An organic radical with 5 nuclei, in a field

An electron spin 1/2 has H = 200 Sᶻ + Σ A S·I (model values, MHz) with 1 × ¹⁴N (I = 1, A = 20), 2 × ¹⁹F (I = 1/2, A = 15) and 2 × ²H (I = 1, A = 5). Bound the lowest energy E at M = Sᶻ + Σ Iᶻ = −5/2, −1/2 and 5/2.

Bounds are rounded outwards (lower ones down, upper ones up), and the pieces' minima and the coefficients in Hψ/ψ are rounded down. Gains and percentages come from the printed bounds.

A star of bonds has no sign problem, so by Perron–Frobenius each group's total spin K is maximal in the lowest state, K = (1, 1, 2). Give each a piece A S·K + βSᶻ − μm, with m = Sᶻ + Kᶻ. These sum to H − μM if Σβ = 200 + 2μ, and then E ≥ μM + the sum of their minima. Their lower Breit–Rabi levels are −A/4 − μm − ½√(A²(K+½)² + 2Aβm + β²), or AK/2 ± β/2 − μm in the stretched states m = ±(K+½). With μ = 0, β = (97, 73, 30) gives E ≥ −60.338 − 45.375 − 20.656 = −126.369 at every M.

Barta's bound is E ≥ min Hψ/ψ for any ψ > 0, with the off-diagonal elements made negative. View a group as 2K qubits with n up, and take ψ = Π zⁿ. To the diagonal energy, flip-flops add −Σ|A|z(2K − n)/2 with the electron up, and −Σ|A|n/(2z) with it down.

M = −5/2. The basis state Sᶻ = −1/2, Kᶻ = (1, −1, −2) gives E ≤ −(200 + 20×1 − 15×1 − 5×2)/2 = −97.5. With μ = −9.7 the minima are:
  A = 20, β = 120, at m = 1/2: −5 + 4.85 − ½√(30² + 2400 + 120²) ≥ −66.671
  A = 15, β = 56.6, at m = −3/2 (stretched): 7.5 − 28.3 − 14.55 ≥ −35.350
  A = 5, β = 4, at m = −5/2 (stretched): 5 − 2 − 24.25 ≥ −21.250
So E ≥ −66.671 − 35.350 − 21.250 + 24.25 = −99.021. With z = (7.44, 1.95, 0.283), Hψ/ψ is at least:
  electron up, Σn = 1: −103.38 + 84.4n₁ + 22.125n₂ + 3.207n₃, least at (0, 0, 1): −100.173
  electron down, Σn = 2: −77.5 − 11.345n₁ − 11.347n₂ − 11.334n₃, least at (0, 2, 0): −100.194
So E ≥ −100.194 by Barta. Diagonalizing 9 states certifies [−98.91563, −98.91562], with ⟨Kᶻ⟩ ≈ (0.85, −0.86, −2.00).

M = −1/2. The basis state Sᶻ = −1/2, Kᶻ = (1, 1, −2) gives E ≤ −(200 + 20×1 + 15×1 − 5×2)/2 = −112.5. With μ = −7 the minima are:
  A = 20, β = 101, at m = 1/2: −5 + 3.5 − ½√(30² + 2020 + 101²) ≥ −58.774
  A = 15, β = 76, at m = 1/2: −3.75 + 3.5 − ½√(22.5² + 1140 + 76²) ≥ −43.327
  A = 5, β = 9, at m = −5/2 (stretched): 5 − 4.5 − 17.5 ≥ −17.000
So E ≥ −58.774 − 43.327 − 17.000 + 3.5 = −115.601. With z = (5.79, 5.78, 0.397), Hψ/ψ is at least:
  electron up, Σn = 3: −128.97 + 67.9n₁ + 50.85n₂ + 3.492n₃, least at (0, 0, 3): −118.494
  electron down, Σn = 4: −77.5 − 11.728n₁ − 8.798n₂ − 8.798n₃, least at (2, 2, 0): −118.552
So E ≥ −118.552 by Barta. Diagonalizing 17 states certifies [−113.96795, −113.96794], with ⟨Kᶻ⟩ ≈ (0.99, 0.99, −1.99).

M = 5/2. The basis state Sᶻ = −1/2, Kᶻ = (1, 1, 1) gives E ≤ −(200 + 20×1 + 15×1 + 5×1)/2 = −120. With μ = −2.2 the minima are:
  A = 20, β = 89, at m = 1/2: −5 + 1.1 − ½√(30² + 1780 + 89²) ≥ −55.381
  A = 15, β = 67, at m = 1/2: −3.75 + 1.1 − ½√(22.5² + 1005 + 67²) ≥ −41.381
  A = 5, β = 39.6, at m = 1/2: −1.25 + 1.1 − ½√(12.5² + 198 + 39.6²) ≥ −22.073
So E ≥ −55.381 − 41.381 − 22.073 − 5.5 = −124.335. With z = (11, 15, 48), Hψ/ψ is at least:
  electron up, Σn = 6: −847.5 + 120n₁ + 120n₂ + 122.5n₃, least at (2, 2, 2): −122.5
  electron down, Σn = 7: −77.5 − 10.91n₁ − 8n₂ − 2.553n₃, least at (2, 2, 3): −122.979
So E ≥ −122.979 by Barta. Diagonalizing 9 states certifies [−121.52671, −121.52670], with ⟨Kᶻ⟩ ≈ (0.99, 1.00, 1.00).

Each bound's distance from the upper end of E's enclosure, relative to that end's gain below the basis state. The last two bounds optimize a log ψ that is quadratic in the n's:
M | gain | pieces | Barta | quadratic, lower | quadratic, upper
−5/2 | 1.41562 | 7.4% | 90% | −98.91564 (<0.01%) | −98.91562 (<0.01%)
−1/2 | 1.46794 | 111% | 312% | −113.96802 (<0.01%) | −113.96793 (<0.01%)
5/2 | 1.5267 | 184% | 95.1% | −121.52671 (<0.01%) | −121.52670 (<0.01%)